Replacing the long-range repulsion in an 11-dot piece of the triangular lattice by a short-range lower bound

The dots, with one orbital each, lie on a triangular grid:

       1
 2   3   4   5
   6   7   8   9  10
                11

The 18 nearest-neighbour bonds are 2–3–4–5, 6–7–8–9–10–11, 1–3, 1–4, 2–6, 3–6, 3–7, 4–7, 4–8, 5–8, 5–9 and 9–11. The Hamiltonian is H = −t Σ hᵢⱼ + U Σ nᵢ↑nᵢ↓ + Σ Vᵢⱼnᵢnⱼ, where hᵢⱼ = Σσ (c†ᵢσ cⱼσ + h.c.) hops along a bond. Here t = 1 and U = 20, so energies are in units of t. The last sum has each pair of dots once. At r spacings apart, Vᵢⱼ is 4/r rounded to 0.01.

E₀ is the lowest energy of this finite extended Hubbard model with four electrons. How much of the repulsion can a short-range model keep, while staying below it as an operator?

Bounds are rounded outwards (lower ones down, upper ones up), and the uniform repulsion W is rounded down. Errors come from the printed numbers.

Up to one-body terms the repulsion is ½Σᵢⱼ Vᵢⱼnᵢnⱼ, with Vᵢᵢ = U. Some of its rows are:
dot 1: 20.00, 2.31, 4.00, 4.00, 2.31, 2.00, 2.31, 2.00, 1.51, 1.15, 1.11
dot 2: 2.31, 20.00, 4.00, 2.00, 1.33, 4.00, 2.31, 1.51, 1.11, 0.87, 0.92
dot 3: 4.00, 4.00, 20.00, 4.00, 2.00, 4.00, 4.00, 2.31, 1.51, 1.11, 1.15
dot 4: 4.00, 2.00, 4.00, 20.00, 4.00, 2.31, 4.00, 4.00, 2.31, 1.51, 1.51
dot 5: 2.31, 1.33, 2.00, 4.00, 20.00, 1.51, 2.31, 4.00, 4.00, 2.31, 2.00
dot 6: 2.00, 4.00, 4.00, 2.31, 1.51, 20.00, 4.00, 2.00, 1.33, 1.00, 1.11

Put xᵢ = nᵢ − ρᵢ, with ρ = (0.36, 0.5, 0.33, 0.27, 0.35, 0.39, 0.24, 0.3, 0.31, 0.49, 0.46) rounded from the density of H's numerical ground state, so that Σxᵢ = 0; all eigenvalues below are on such neutral vectors. If V − W is positive semidefinite on them, dropping ½x·(V − W)x can only lower the energy. This is Onsager's argument, and it leaves the repulsion W and a one-body potential. The simpler model's ground state, tried in the full H, also gives an upper bound. A uniform on-site W can be as large as V's least eigenvalue, 14.520, whose charge pattern is (0.01, 0.21, −0.42, 0.41, −0.21, −0.07, 0.29, −0.46, 0.48, −0.13, −0.10). With W = 14.52, the dropped term's mean in H's numerical ground state is spread over V's eigenvectors as follows.

eigenvalue v | ⟨x²⟩ along it | ½(v − 14.52)⟨x²⟩
14.520 | 0.2838 | 0.000
14.665 | 0.2905 | 0.021
15.244 | 0.2937 | 0.106
15.590 | 0.3031 | 0.162
15.703 | 0.3825 | 0.226
16.130 | 0.3863 | 0.311
17.457 | 0.2055 | 0.302
18.953 | 0.1992 | 0.442
21.031 | 0.1169 | 0.381
26.124 | 0.0490 | 0.284

A small semidefinite program then chooses, for each of two ranges, a W that is positive semidefinite on neutral vectors and makes that mean nearly least, and V − W ⪰ 0 is checked exactly after rounding. The table has each entry where some W isn't 0.

dot or pair | V | W on-site | W up to one bond
1 | 20.00 | 16.51 | 17.36
2 | 20.00 | 15.54 | 17.29
3 | 20.00 | 14.32 | 17.54
4 | 20.00 | 14.13 | 16.63
5 | 20.00 | 15.27 | 15.92
6 | 20.00 | 15.23 | 17.60
7 | 20.00 | 13.60 | 17.18
8 | 20.00 | 14.61 | 16.19
9 | 20.00 | 14.27 | 17.83
10 | 20.00 | 15.83 | 18.54
11 | 20.00 | 15.76 | 18.44
1–3 | 4.00 | 0 | 1.80
1–4 | 4.00 | 0 | 1.67
2–3 | 4.00 | 0 | 1.79
2–6 | 4.00 | 0 | 1.64
3–4 | 4.00 | 0 | 1.38
3–6 | 4.00 | 0 | 1.69
3–7 | 4.00 | 0 | 1.48
4–5 | 4.00 | 0 | 1.07
4–7 | 4.00 | 0 | 1.09
4–8 | 4.00 | 0 | 0.86
5–8 | 4.00 | 0 | 0.69
5–9 | 4.00 | 0 | 1.25
6–7 | 4.00 | 0 | 1.58
7–8 | 4.00 | 0 | 1.25
8–9 | 4.00 | 0 | 1.25
9–10 | 4.00 | 0 | 2.49
9–11 | 4.00 | 0 | 2.45
10–11 | 4.00 | 0 | 2.74

Each interacting model's energy is certified by Cholesky factorization in every spin sector, in about 1.0 s. The best determinant found, with Sᶻ = 1, gives 3.663, which is 0.933 above the last row's upper bound. Errors are measured from that bound, as shares of this correlation energy.

W | largest eigenvalue of V − W | dropped term's mean in H's state | Σ⟨nᵢ↑nᵢ↓⟩ in the simpler model | E₀ ≥ | E₀ ≤ | lower bound's error
none (Hartree) | 26.12 | 20.461 | 0.46 | −21.116 | 11.414 | 2556%
uniform on-site | 11.60 | 2.235 | 0.03 | 0.311 | 2.984 | 259%
on-site | 11.05 | 1.549 | 0.03 | 0.964 | 3.015 | 189%
up to one bond | 4.13 | 0.484 | 0.02 | 2.222 | 2.757 | 54%
all of V | 0.00 | 0.000 | 0.02 | 2.729 | 2.730 | –

Cutting V off in the fluctuations x, while keeping the one-body potential, isn't safe. Taking U alone or U and the bonds' Vᵢⱼ as W leaves least eigenvalues of −5.48 and −5.88 in V − W, and gives energies of about 7.056 and 2.967, both above E₀.